11 repelling beads joined by 12 springs

Classical beads a to k move in three dimensions. Each of the springs ab, bc, bk, cd, ci, cj, de, ef, ei, ej, fg, fh has the energy r²/2, and each of the 55 pairs of beads adds 1/r³, r being their distance. Springs can cross. Enclose the lowest energy E₀.

Bounds are rounded outwards (lower ones down, upper ones up), the best c down, and energies in other dimensions up. Unless stated otherwise, gaps come from the printed bounds, and shares of the gap are rounded so that they add up.

For any w > 0, 1/r³ ≥ m(w) − wr²/2 with m = (5/2)(w/3)^(3/5), and equality at w = 3/r⁵. Giving each pair a weight w leaves Σ m(w) plus a quadratic form in the positions, with the matrix Ω = L − L(w), where L is the springs' graph Laplacian and L(w) that of the weights. So Ω ⪰ 0 proves E₀ ≥ Σ m(w).

Equal weights. The degrees are 1, 3, 4, 2, 4, 3, 1, 1, 2, 2, 1, and det(λ − L) = λ(λ − 1)²(λ − 2)²(λ − 3)(λ² − 5λ + 1)(λ³ − 10λ² + 26λ − 11). Its lowest nonzero root, 0.2087, must cover the eigenvalue 11w of L(w), so w = 0.01897 (rounded down) and E₀ ≥ 6.58.

Paths. There are 12, 16, 14, 5, 4, 4 pairs at graph distances D = 1, 2, 3, 4, 5, 6. Try w = c/D⁵. By Cauchy–Schwarz a pair's r² is at most D times the sum of r² along a shortest path, so it loads each spring there by c/D⁴, shared equally among such paths. The loads, divided by c, are
bc ef: 1 + 5/16 + 7/81 + 3/256 + 4/625 + 4/1296 = 1.4201
cd ci cj de ei ej: 1 + (7/3)/16 + (8/3)/81 + (5/3)/256 + (4/3)/625 + (4/3)/1296 = 1.1884
ab bk fg fh: 1 + 2/16 + 3/81 + 1/256 + 1/625 + 2/1296 = 1.1691
Loads up to 1 keep Ω ⪰ 0, so c ≈ 0.7042. The unrounded c gives m ≈ 1.0478, 0.1310, 0.0388, 0.0164, 0.0084, 0.0049 and E₀ ≥ 15.34. Testing Ω directly allows c = 0.7994, for 16.56.

Free weights. E is convex in the Gram matrix of the beads, so its minimum in 10 dimensions is easy to find, and its unrounded distances give the best w, here rounded down.
pairs | D | r | w | m | r in 3D
ab bk fg fh | 1 | 1.305 | 0.791 | 1.123500 | 1.31
bc ef | 1 | 1.390 | 0.578 | 0.930731 | 1.39
cd ci cj de ei ej | 1 | 1.341 | 0.692 | 1.036886 | 1.34
ac ck eg eh | 2 | 2.406 | 0.0372 | 0.179470 | 2.41
ak gh | 2 | 2.101 | 0.0732 | 0.269385 | 2.09
bd bi bj df fi fj | 2 | 2.480 | 0.032 | 0.163967 | 2.48–2.49
ce | 2 | 1.741 | 0.187 | 0.472903 | 1.75
di dj ij | 2 | 1.766 | 0.174 | 0.452894 | 1.76
ad ai aj dg dh dk gi gj hi hj ik jk | 3 | 3.370 | 0.0069 | 0.065310 | 3.07–3.68
be cf | 3 | 3.131 | 0.00997 | 0.081449 | 3.14
ae cg ch ek | 4 | 4.044 | 0.00277 | 0.037771 | 4.06
bf | 4 | 4.521 | 0.00158 | 0.026969 | 4.53
af bg bh fk | 5 | 5.399 | 0.000654 | 0.015886 | 5.41–5.42
ag ah gk hk | 6 | 6.249 | 0.000314 | 0.010229 | 6.27–6.29
Ω has the diagonal 0.074, 0.731, 1.069, 0.176, 1.069, 0.731, 0.074, 0.074, 0.176, 0.176, 0.074, and exact elimination finds only the positive pivots 0.07, 0.140, 0.332, 0.04, 0.134, 0.186, 0.0007, 0.0007, 0.001, 0.0005. So E₀ ≥ 17.877. Weights of 14 digits (0.02 s) give 17.887, and with the best of 150 descents in 3D,
17.887 ≤ E₀ ≤ 17.898.

Relative to the upper bound, the gap is 63% with equal weights, 14% with paths, 7.5% with the best c and 0.061% with free weights. The relaxed optimum spans 5 dimensions (numerically), with Σx² = 48.6, 2.21, 2.21, 1.56, 1.56 along its principal axes. The trial has Σx² = 49.0, 3.83, 3.62. Of the gap, from unrounded values, 0.5% is the quadratic form Ω, and the tangents lose 99.5%, led by the row of ad (97.8%). The best energies found in 1D (31.261) and in 2D (19.220) obey the same bound.